How low can the energy of FeCl₃ go?

77 nonrelativistic electrons move in the continuum among 4 fixed point nuclei: one of charge 26 and three of charge 17. All Coulomb terms are included. E is the infimum of the ground-state energy, in hartrees, over all positions of the nuclei at which balls around them don't overlap, of radius 1.4 bohr for Fe and 1.4 bohr for Cl. Bound it by hand.

Final and intermediate bounds are rounded outwards (lower ones down, upper ones up) unless marked ≈, with the constant K rounded down. Gaps come from the printed bounds.

1. The united atom. Drop every repulsion, and give a nucleus of charge Z the share Z/77 of the kinetic energy. The Hamiltonian becomes an average of bare atoms of charge 77, whose shells fill as 2, 8, 18, 32, 17:
E ≥ −(5929/2)·(2 + 8/4 + 18/9 + 32/16 + 17/25) ≥ −25732.

2. The nearest nucleus. The potential is linear in each nuclear charge, so at worst each is 0 or 26. By Baxter's inequality the whole potential energy is at least −Σ 53/dᵢ, where dᵢ is electron i's distance from the nearest nucleus. The kinetic energy at density ρ is at least K∫ρ^(5/3) (Lieb–Thirring), with K = 2.23 (Frank, Hundertmark, Jex and Nam), and Kρ^(5/3) − Wρ ≥ −cW₊^(5/2) with c = 0.4(0.6/K)^(3/2). Here c ≤ 0.0559. For W = 53/d − 53/0.28, ∫W₊^(5/2) ≤ 4·(5π²/4)·53^(5/2)·√0.28 ≤ 534000, so
E ≥ −0.0559·534000 − 77·53/0.28 ≥ −44426.

3. Neutral balls. By Lieb and Oxford, Σ 1/rᵢⱼ averages at least the Hartree energy D less 1.68∫ρ^(4/3). Since 1.68ρ^(4/3) ≤ 0.16ρ^(5/3) + 0.84²ρ/0.16, that costs 0.84²·77/0.16 ≤ 339.6 and leaves K = 2.07, with c ≤ 0.0625. Replace D by its tangent at a set of spherical clouds, each of which screens one nucleus to W = Z(1 − r/R)²/r within a radius R that fits in its ball. By Newton's theorem the clouds' mutual energy cancels the nuclear repulsion. Each cloud's own energy is 2Z²/(3R), and ∫W^(5/2) = (2048π/693)Z^(5/2)√R.
Fe, with R = 0.59: 2·26²/(3·0.59) + 0.0625·(2048π/693)·26^(5/2)·√0.59 ≤ 2301
Cl, with R = 0.68: 2·17²/(3·0.68) + 0.0625·(2048π/693)·17^(5/2)·√0.68 ≤ 853.6
So E ≥ −2301 − 3·853.6 − 339.6 ≥ −5202.

4. Separate atoms as the trial state. For this bound, take the fillings 1s² 2p⁶ 2s² 3d¹⁰ 3s² 3p⁴ and 1s² 2p⁶ 2s² 3d⁷, which needn't be the atom's own. Average over determinants and drop exchange. By Newton's theorem each pair repels by at most ⟨1/r⟩ of its later member, so each subshell sees a point charge Z* and can be hydrogenic. Within a nodeless one there is a further factor 1 − C(4n, 2n)/16ⁿ, at most 5/8 for 1s, 0.73 for 2p and 0.78 for 3d. Some combination of hydrogenic 2p and 3p is orthogonal to the 2p already chosen, and serves as 3p with energy at most −Z*²/18; likewise for 2s and 3s.
Fe 1s²: Z* = 26 − 5/16 = 25.6875, energy −2·25.6875²/2 ≤ −659
Fe 2p⁶: Z* = 26 − 2 − 2.5·0.73 = 22.175, energy −6·22.175²/8 ≤ −368
Fe 2s²: Z* = 26 − 8 − 0.5 = 17.5, energy −2·17.5²/8 ≤ −76
Fe 3d¹⁰: Z* = 26 − 10 − 4.5·0.78 = 12.49, energy −10·12.49²/18 ≤ −86
Fe 3s²: Z* = 26 − 20 − 0.5 = 5.5, energy −2·5.5²/18 ≤ −3.3
Fe 3p⁴: Z* = 26 − 22 − 1.5 = 2.5, energy −4·2.5²/18 ≤ −1.3
Cl 1s²: Z* = 17 − 5/16 = 16.6875, energy −2·16.6875²/2 ≤ −278.4
Cl 2p⁶: Z* = 17 − 2 − 2.5·0.73 = 13.175, energy −6·13.175²/8 ≤ −130.1
Cl 2s²: Z* = 17 − 8 − 0.5 = 8.5, energy −2·8.5²/8 ≤ −18.0
Cl 3d⁷: Z* = 17 − 10 − 3·0.78 = 4.66, energy −7·4.66²/18 ≤ −8.4
Adding the atoms, E ≤ −1193.6 − 3·434.9 ≤ −2498.

Result: −5202 ≤ E ≤ −2498. Relative to the trial state's total binding, 2498, the gaps are 930% (united atom), 1678% (Baxter and Lieb–Thirring) and 108% (neutral balls). Step 1 isn't extensive: for 2 copies of FeCl₃ the united atom gives −11858·(2 + 8/4 + 18/9 + 32/16 + 50/25 + 44/36) ≈ −133100, below step 2's −88852.